Bazley's bounds for two particles in a three-dimensional trap, with inverse-quartic repulsion

Two particles in ℝ³ have H = ½(p₁² + p₂² + r₁² + r₂²) + V in oscillator units, with V = 5/r⁴ at distance r. E is the lowest level with relative angular momentum 1 (as for polarized fermions) and an unexcited centre of mass.

Bounds are rounded outwards (lower ones down, upper ones up). Gaps and other percentages come from the printed numbers.

Write the state as f(r) times the free r exp(−r²/4). On f, H = 4 + K + V, and means ⟨…⟩ have the weight r⁴ exp(−r²/2). Here Krᵏ = k rᵏ − k(k + 3) rᵏ⁻², so Kr² = −10 + 2r². ⟨Krᵏ⟩ = 0 gives ⟨r⁻⁴⟩ = 1/3, ⟨r⁻²⟩ = 1/3, ⟨r²⟩ = 5, ⟨r⁴⟩ = 35, ⟨r⁶⟩ = 315 and ⟨r⁸⟩ = 3465.

K has eigenfunctions f₀ = 1 and f₁ = 1 − (1/5)r², at 0 and 2, and ⟨f₁²⟩ = ⟨1 − (2/5)r² + (1/25)r⁴⟩ = 1 − 2 + 7/5 = 2/5. If P projects on the first n, Schwarz's inequality gives Bazley's V ≥ P(PV⁻¹P)⁻¹P. K plus this smaller operator is an n × n matrix with all other levels untouched, so its levels are lower bounds. V⁻¹ = r⁴/5 needs
⟨f₀|r⁴|f₀⟩ = ⟨r⁴⟩ = 35
⟨f₀|r⁴|f₁⟩ = ⟨r⁴ − (1/5)r⁶⟩ = 35 − 63 = −28
⟨f₁|r⁴|f₁⟩ = ⟨r⁴ − (2/5)r⁶ + (1/25)r⁸⟩ = 35 − 126 + 693/5 = 238/5.
Normalized, V⁻¹ ≈ [[7.000, −8.854], [−8.854, 23.80]], which is inverted before rounding.
n = 1 gives the level 5/35 ≈ 0.143 < 2, so E − 4 ≥ 0.142.
For n = 2, inverting and adding K gives [[0.270, 0.100], [0.100, 2.079]], with lowest eigenvalue 1.1745 − √(0.9045² + 0.100²) ≈ 0.264 < 4, so E − 4 ≥ 0.264.

From above, ⟨1/r⁴ − (1/5)/r²⟩ = 1/3 − 1/15 = 4/15 and ⟨1/r⁴ − (2/5)/r² + 1/25⟩ = 1/3 − 2/15 + 1/25 = 6/25 give the Ritz matrix [[1.667, 2.108], [2.108, 5.000]], with lowest eigenvalue 3.3335 − √(1.6665² + 2.108²) ≈ 0.646. Here are the bounds on E − 4, with gaps relative to V's shift of this level, about 0.506.
n | lower | upper | gap
1 | 0.142 | 1.667 | 301%
2 | 0.264 | 0.646 | 75%
4 | 0.403 | 0.533 | 26%
8 | 0.484 | 0.509 | 4.9%
16 | 0.5045 | 0.5069 | 0.47%
32 | 0.50604 | 0.50642 | 0.075%
The last step divides the gap by 0.47/0.075 ≈ 6.3, and 27% of the rest is the lower bound's, measured from the middle of the final enclosure. Inner projections and Rayleigh–Ritz on 24 powers of r, odd ones included (0.23 s), give 0.50614308 ≤ E − 4 ≤ 0.50614361. Altogether 4.50614308 ≤ E ≤ 4.50614361.